Free energy of the spin-½ Heisenberg antiferromagnet on the star (3.12.12) lattice with two types of bond at T = 6

The infinite star (3.12.12) lattice has sites A to F in each cell (x,y). With a bare letter meaning cell 0, the bonds of type 1 are the translates of A–B, A–C, A–F(0,−1), B–C, B–E(−1,0) and C–D; those of type 2 are the translates of D–E, D–F and E–F. Each site has Pauli matrices σ = (X, Y, Z), and H is the sum of σᵢ·σⱼ over bonds of type 1 and 2 σᵢ·σⱼ over bonds of type 2. Bound f = −T ln tr e^(−H/T) per site.

Bounds are rounded outwards (lower ones down, upper ones up). Gaps and their scale Δ come from the printed numbers, and Δ is rounded up.

Cover the lattice with copies of a tile of N sites. The product of their Gibbs states gives Nf ≤ −T ln tr e^(−H_tile/T) + ⟨cut bonds⟩ (Gibbs–Bogoliubov). For a lower bound, put bonds related by H's symmetries in one class, and divide each coupling in the tile by the share of its class that the tiles keep. H is then the mean of that tiling's symmetric images, and as f is concave in H, Nf is at least the scaled tile's free energy.

The tile 1 = A, 2 = B, 3 = C, 4 = D, 5 = E, 6 = F has these levels.
total spin 0: −12, −1 − √73, −8 (×2), −1 + √73
total spin 1: the characteristic polynomial has the factor E⁴ − 84E² + 64E + 640, and the levels are −10, −4 − 4√2, −9.129, −8, −4, −2.486, −4 + 4√2, 3.458, 8.157
total spin 2: the characteristic polynomial has the factor E³ − 8E² − 20E + 96, and the levels are −3.819, −2, 2.781, 4, 9.038
total spin 3: 10
With them unrounded, the trace is e^(2) + 3e^(5/3) + 3e^(1.61) + e^(1.59) + 3e^(1.52) + … ≈ 115.86, and the cut bonds average zero, so f ≤ −4.7523. Scaling 3–4 by 3 makes the trace e^(3) + 3e^(2.46) + 3e^(2.15) + e^(2) + 3e^(1.86) + … ≈ 165.38, so f ≥ −5.1083.

These are the bounds from the tiles found to keep the most squared coupling, with times that leave out that search.
N | bonds kept | f ≥ | f ≤ | time
6 | 7 of 9 | −5.1083 | −4.7523 | 0.02 s
12 | 15 of 18 | −4.9673 | −4.7721 | 2 s

Now order the sites by y, then x, then letter. Give each a shield, a few earlier sites, and let h be its bonds to earlier sites. By strong subadditivity, f is at least the mean over sites of ⟨h⟩ − T[S(site and shield) − S(shield)]. Each term alone is at least −T ln λmax(R), where R is e^(−h/T) traced over the site.
A has the earlier neighbour F(0,−1), and R = 2.094. Its shield then grows by E(−1,0), F(1,−1), F(−1,0), F(2,−1).
B has the earlier neighbours A, E(−1,0), and R has eigenvalues 2.000, 2.254 (×3). Its shield then grows by F(1,−1), F(−1,0), F(2,−1).
C has the earlier neighbours B, A, and R has eigenvalues 2.000, 2.254 (×3). Its shield then grows by F(1,−1), F(−1,0), F(2,−1).
D has the earlier neighbour C, and R = 2.094. Its shield then grows by F(1,−1), F(−1,0), F(2,−1), F(−2,0).
E has the earlier neighbour D, and R = 2.434. Its shield then grows by F(1,−1), F(2,−1), F(−1,0), F(3,−1).
F has the earlier neighbours E, D, and R has eigenvalues 2.000, 3.214 (×3). Its shield then grows by F(−1,0), F(2,−1), F(−2,0).
So −ln(2.094 × 2.254 × 2.254 × 2.094 × 2.434 × 3.214) gives f ≥ −5.17. The Markov entropy decomposition instead minimizes that mean over density matrices that agree wherever their images under H's symmetries overlap, with shields grown to k sites. Its gap to the best tiling's f ≤ −4.7721 is given relative to Δ = 0.690, the most that the best lower bound lets f lie below −T ln 2.
k | unknown averages | f ≥ | gap/Δ | time
1 | 4 | −4.8687 | 14% | 0.2 s
2 | 7 | −4.8501 | 11% | 0.2 s
3 | 39 | −4.8501 | 11% | 0.4 s
4 | 124 | −4.8483 | 11% | 0.8 s
5 | 515 | −4.8483 | 11% | 4 s

These are some uncertified averages in the density matrices that attain those bounds, with a dash where none of them holds the sites.
average | k = 1 | k = 2 | k = 5
⟨XX⟩ on A, B | −0.168 | −0.153 | −0.153
⟨XX⟩ on A, F(0,−1) | −0.196 | −0.191 | −0.188
⟨XX⟩ on D, E | −0.254 | −0.254 | −0.253
⟨ZZ⟩ on A, E(−1,0) | 0.328 | 0.024 | 0.024
⟨ZZ⟩ on F(0,−1), E(−1,0) | – | −0.004 | −0.004
⟨ZZ⟩ on D, F(1,−1) | – | 0.002 | 0.001
⟨ZZ⟩ on C, F(1,−1) | – | −0.007 | −0.0001

For comparison, the high-temperature series −T ln 2 − (9/2)T⁻¹ − (1/2)T⁻² + (97/4)T⁻³ is no bound. It is set beside the bounds on f here.
T | k = 4 ≥ | tiles ≤ | series
24 | −16.823 | −16.806 | −16.822
12 | −8.686 | −8.651 | −8.682
6 | −4.849 | −4.772 | −4.811
3 | −3.243 | −3.060 | −2.737
3/2 | −2.762 | −2.362 | 2.923